Is there a gap in a qutrit chain with the moves 01 ↔ 02 ↔ 10, 11 ↔ 22 and 12 ↔ 21?

Each site of an infinite chain has the states |0⟩, |1⟩, |2⟩, and H = Σhᵢ, where hᵢ acts on 2 consecutive sites as P₁ + P₂ + P₃ + P₄, with orthogonal projectors on
P₁: |01⟩ + 2|02⟩ + 2|10⟩
P₂: |11⟩ + |22⟩
P₃: |12⟩ − 2|21⟩
P₄: |20⟩
Bound Δ, the infimum of the positive spectrum over all finite defects and domain walls between zero-energy states.

All bounds are rounded outwards (lower ones down, upper ones up). The percentage width comes from the printed bounds, as does the percentage after “at least”, which is rounded down.

The moves conserve the count N(1) + N(2). Up to period 3, the repeating pattern on which no term acts is 0.

Upper bounds. H maps a finite defect in such patterns only to other shapes and positions of it, and any positive level among these is at least Δ (z is the Bloch phase per step, tried at ±1). A search of hundreds of defects for low levels gave this example:
- …000 1 000… and …000 2 000… form a closed class, which travels in steps of 1. On it 9H = [[5+2z+2z⁻¹,2+4z⁻¹], [2+4z,13]]. At z = −1 the lowest level is (7 − 2√10)/9 ≤ 0.0750495.

On 3 sites, h₁+h₂ splits the strings on which it acts into connected classes:
001 002 010 020 100: [[1,2,2,0,0], [2,4,4,0,0], [2,4,5,2,2], [0,0,2,13,4], [0,0,2,4,4]]/9, characteristic polynomial x²(x − 1)(81x² − 162x + 41), eigenvalues 0 (×2), (9 − 2√10)/9, 1, (9 + 2√10)/9
011 012 021 022 101 102 110 220: [[55,0,20,45,20,0,0,0], [0,28,−36,20,0,20,0,0], [20,−36,112,0,40,0,0,0], [45,20,0,85,0,40,0,0], [20,0,40,0,50,20,20,0], [0,20,0,40,20,80,40,0], [0,0,0,0,20,40,85,45], [0,0,0,0,0,0,45,135]]/90, characteristic polynomial x(x − 1)(1620x⁶ − 9720x⁵ + 21668x⁴ − 21872x³ + 9781x² − 1738x + 72), eigenvalues 0, 0.0581, 0.340, 0.451, 1, …
111 122 212 221 (and 1 more with this spectrum): [[10,5,0,5], [5,7,−4,0], [0,−4,10,−4], [5,0,−4,13]]/10, characteristic polynomial (x − 1)²(100x² − 200x + 9), eigenvalues (10 − √91)/10, 1 (×2), (10 + √91)/10
120 201 202 210: [[54,0,0,−18], [0,50,10,10], [0,10,65,20], [−18,10,20,56]]/45, eigenvalues 2/3, 1, 4/3, 2
200: 1

A short certificate, checked exactly, is M = 0.63{h₁,h₂} + 0.3{h₂,h₃} + 0.07{h₃,h₄} + 0.4{h₁,h₃} + 0.6{h₂,h₄} + {h₁,h₄} + ΣᵢΣ_P aᵢ(P) Pᵢ ≥ 0, where h = ΣP:
projector | a₁, a₂, a₃, a₄ | 1 − Σa
P₁ | 0.45, 0.35, 0.1, 0.04 | 0.06
P₂ | 0.25, 0.35, 0.2, 0.14 | 0.06
P₃ | 0.1, 0.45, 0.33, 0.06 | 0.06
P₄ | 0.01, 0.58, 0.28, 0.07 | 0.06
The anticommutators have total weight 1 at each distance up to 3, as in H², and farther terms commute and have products ≥ 0. So the translates of M add up to at most H² − 0.06H, and Δ ≥ 0.06.

Lower bounds. Let εₘ be the least nonzero level of m consecutive terms with open ends. Terms more than 1 apart commute, so their products are ≥ 0, and ‖h‖ ≤ 1. Squaring the block and adding its translates, as Knabe did, then gives Δ ≥ (mεₘ − 1)/(m − 1), which no length below makes positive. More flexibly, a semidefinite program makes Σᵢⱼhᵢhⱼ/(m − |i − j|) − γΣhᵢ/m + Y⊗1 − 1⊗Y ≥ 0 on the block, where Y acts on the excited states of m − 1 terms, within each class of strings that they connect. Over all translates Y cancels and only distant products are missing, so H² ≥ γH and Δ ≥ γ.
m | largest matrix | εₘ ≥ | in the class of | unknowns in Y | γ | seconds
2 | 8 | 0.0460 | 111 | 4 | fails (≈ −0.91) | 0.03
3 | 20 | 0.0515 | 0111 | 65 | 0.0750493 | 0.08
4 | 56 | 0.0490 | 00111 | – | not run | 0.01
5 | 160 | 0.0477 | 000111 | – | not run | 0.06

What mattered at m = 3. Each version of that inequality is limited by a worst block state (uncertified), whose products at distance 0, 1, … add up to about the best γ, in units of its energy. With Y = 0 it has 3, 52, 45% of its energy on successive terms, whereas Y forces equal shares.
version | % of its energy in the leading parts of h | products by distance | γ
Y = 0 | P₁: 43, P₂: 39, P₄: 16, P₃: 2 | 1.000, −1.423, 0.049 | none
no products beyond distance 1 | P₁: 56, P₄: 30, P₂: 10, P₃: 4 | 1.0000, −0.9271 | 0.0728
full | P₁: 66, P₄: 34 | 1.0000, −0.9250, ≈0 | 0.0750493

So 0.0750493 ≤ Δ ≤ 0.0750495, a width of under 0.001% of the upper bound. The level ε₅ ≤ 0.0478, with <1, 3, 21, 50, 26% of its energy on successive terms, lies at least 36% below Δ: the ends put it inside the bulk gap.